Weighted clusters for the spin-1/2 XXZ model on the J₁–J₂–J₃ square lattice, J = (1, 1, 0.5), Δ = 3

Spins 1/2 sit on the infinite J₁–J₂–J₃ square lattice. Its 2D cell has one site (A), and A(1,0) is A shifted by (1,0) cells. Each cell's six bonds form three symmetry classes:
class 1, J₁ = 1: A–A(1,0), A–A(0,1) (first neighbours, making a connected net)
class 2, J₂ = 1: A–A(1,1), A–A(1,−1) (second neighbours, making separate nets)
class 3, J₃ = 0.5: A–A(2,0), A–A(0,2) (third neighbours, making separate nets)
H = Σ J (SˣᵢSˣⱼ + SʸᵢSʸⱼ + Δ SᶻᵢSᶻⱼ) counts each bond once, with Δ = 3 and ħ = 1. Bound the ground-state energy per site, e.

Bounds are rounded outwards (lower ones down, upper ones up), and a tiny safety margin can shift even round values. Gaps and percentages come from the printed numbers.

Let t₁, t₂, t₃ be the means of ⟨SˣSˣ + SʸSʸ⟩ over each class and z₁, z₂, z₃ those of ⟨SᶻSᶻ⟩ over each class. Then e = 2t₁ + 2t₂ + t₃ + 6z₁ + 6z₂ + 3z₃. One bond splits by its total Sᶻ, with levels −1.25, −0.25, 0.75 in classes 1 and 2; −0.625, −0.125, 0.375 in class 3. Term by term, e ≥ −4 × 1.25 − 2 × 0.625 = −6.2500.

Any state bounds e from above. These repeat a unit along the given cell vectors, perhaps with commuting or disjoint gates on top, so that interval arithmetic can evaluate them on the infinite lattice.
optimized unit | repeated by | e ≤
five unentangled spins | (2,−1) (1,2) | −0.7916
five spins with 30 commuting gates exp(−iθSᶻSᶻ), one a bond, in local axes | (2,−1) (1,2) | −0.8927
one 10-site cluster | (3,−1) (1,3) | −0.8747
one 16-site cluster joined by three 4-site gates | (4,0) (1,4) | −0.9023

For Anderson's cluster bound, spread one cell's total couplings, 2 for t₁, 2 for t₂, 1 for t₃, 6 for z₁, 6 for z₂ and 3 for z₃, over the matching terms in a cluster, to make an operator W. Averaged over its symmetry copies, ⟨W⟩ = e in the ground state, so e ≥ λ for its lowest eigenvalue λ. The weights can be tuned, and other terms added with weights that cancel over equivalent places, since neither changes that average. These are six of 50 clusters tried with tuned weights, each the best trade-off of bound and simplicity in its size range, except V, picked as a weaker contrast:
I, A with four of its twelve neighbours: A, A(1,0), A(−1,0), A(0,1), A(0,−1)
II, a class-2 bond with six of its 16 neighbours: A, A(1,1), A(1,0), A(0,1), A(−1,0), A(0,−1), A(2,1), A(1,2)
III, a tetrahedron with six of its 20 neighbours: A, A(1,0), A(0,−1), A(1,−1), A(−1,−1), A(0,−2), A(−1,0), A(1,−2), A(0,1), A(2,−1)
IV, A with eleven of its twelve neighbours: A, A(−1,0), A(1,0), A(0,1), A(0,−1), A(−1,1), A(−1,−1), A(−2,0), A(1,1), A(1,−1), A(0,2), A(0,−2)
V, a tetrahedron with eight of its 21 neighbours: A, A(2,0), A(1,1), A(1,−1), A(0,1), A(0,−1), A(2,1), A(2,−1), A(−1,0), A(3,0), A(1,2), A(1,−2)
VI, A with its twelve neighbours: A, A(1,0), A(−1,0), A(0,1), A(0,−1), A(1,1), A(1,−1), A(−1,1), A(−1,−1), A(2,0), A(−2,0), A(0,2), A(0,−2)

The table has certified lower bounds on e, with the number of free weights in brackets. The gap is from a row's best bound to the best trial state's energy, relative to that energy's magnitude, 0.9023.
cluster | sites | bonds by class | equal weights | tuned weights | added pair terms | added four-site terms | gap | seconds
I | 5 | 4+4+2 | −1.2501 | none free | none free | none free | 39% | <0.1
II | 8 | 8+8+4 | −1.4967 | −1.2001 (8) | none free | −1.1899 (27) | 32% | 0.5
III | 10 | 12+11+6 | −1.4205 | −1.1485 (26) | −1.1433 (36) | not run | 27% | 1
IV | 12 | 15+14+9 | −1.2950 | −1.0875 (40) | −1.0844 (60) | not run | 20% | 5
V | 12 | 12+12+6 | −1.6004 | −1.5206 (6) | −1.5197 (10) | not run | 68% | 1
VI | 13 | 16+16+10 | −1.2622 | −1.0739 (12) | −1.0683 (16) | not run | 18% | 3
On VI, tuned weights close 52% of the gap from −1.2622 and added pair terms 1.6%. The 10 sites of III beat the 12 of V by 0.3764.

Number the sites of II from 1 to 8. Each row's terms share its weight evenly.
for | terms | equal weight | mean in a ground state of that W | tuned weight
t₁ | 1–3, 1–4, 2–3, 2–4 | 1 | −0.054 | 1.363
t₁ | 1–5, 1–6, 2–7, 2–8 | 1 | −0.112 | 0.637
t₂ | 1–2 | 0.25 | −0.210 | 0.131
t₂ | 3–4 | 0.25 | 0.101 | 0.496
t₂ | 3–6, 3–7, 4–5, 4–8 | 1 | −0.112 | 1.129
t₂ | 5–6, 7–8 | 0.5 | −0.194 | 0.244
t₃ | 3–5, 3–8, 4–6, 4–7 | 1 | −0.112 | 1
z₁ | 1–3, 1–4, 2–3, 2–4 | 3 | −0.019 | 3.466
z₁ | 1–5, 1–6, 2–7, 2–8 | 3 | −0.090 | 2.534
z₂ | 1–2 | 0.75 | −0.186 | 0.082
z₂ | 3–4 | 0.75 | 0.149 | 1.742
z₂ | 3–6, 3–7, 4–5, 4–8 | 3 | −0.090 | 2.981
z₂ | 5–6, 7–8 | 1.5 | −0.056 | 1.195
z₃ | 3–5, 3–8, 4–6, 4–7 | 3 | −0.090 | 3
Equal weights let z₂ be −0.186 on 1–2 but 0.149 on the equivalent 3–4. Tuning gives these two terms the weights 0.082 and 1.7, and both means become −0.078 in a mixture of the tuned W's lowest states. For total Sᶻ = 0, 1, 2, 3, 4, W's lowest levels are −1.2003, −1.2002, −1.1719, 0.2690, 3.7500. With these rounded weights, interval Cholesky factorization proves W ≥ −1.2003, so e ≥ −1.2003. The table's −1.2001 comes from a separate certificate, with the weights tuned to seven decimals.

The best lower bound is the table's entry for VI with added pair terms, whose certificate isn't printed. So −1.0683 ≤ e ≤ −0.9023, which is 0.1107 to 0.2767 below the unentangled state's −0.7916. Diagonalizing 14 sites with periods (3,−2) (1,4) gives an uncertified −0.9710.
uncertified mean | optimum of cluster VI | best trial state | difference × coefficient in e
t₁ | −0.0640 | −0.0416 | 0.0448
t₂ | −0.1078 | −0.0669 | 0.0818
t₃ | −0.0124 | 0.0011 | 0.0135
z₁ | −0.0381 | −0.0304 | 0.0462
z₂ | −0.0622 | −0.0634 | −0.0072
z₃ | −0.0367 | −0.0413 | −0.0138
The last column adds up to 0.1653, which differs from cluster VI's gap of 0.1660 owing to rounding.

Retuning cluster IV, without added terms, at other values of Δ gives these bounds, beside some of its uncertified means:
Δ | e ≥ | z₁ | z₂ | z₃
0 | −0.4409 | −0.03 | −0.05 | −0.01
1 | −0.6286 | −0.03 | −0.06 | −0.02
2 | −0.8517 | −0.04 | −0.06 | −0.04
4 | −1.3284 | −0.04 | −0.06 | −0.05
5 | −1.5719 | −0.04 | −0.06 | −0.05
7 | −2.0632 | −0.04 | −0.06 | −0.05
Used as a trial state at another Δ, the original ground state has energy e + (2z₁ + 2z₂ + z₃)(Δ − 3), which can't be below that row's bound. Since e ≤ −0.9023, Δ = 7 gives 2z₁ + 2z₂ + z₃ ≥ (−2.0632 + 0.9023)/4 ≥ −0.291 and Δ = 0 gives 2z₁ + 2z₂ + z₃ ≤ (−0.4409 + 0.9023)/(−3) ≤ −0.153.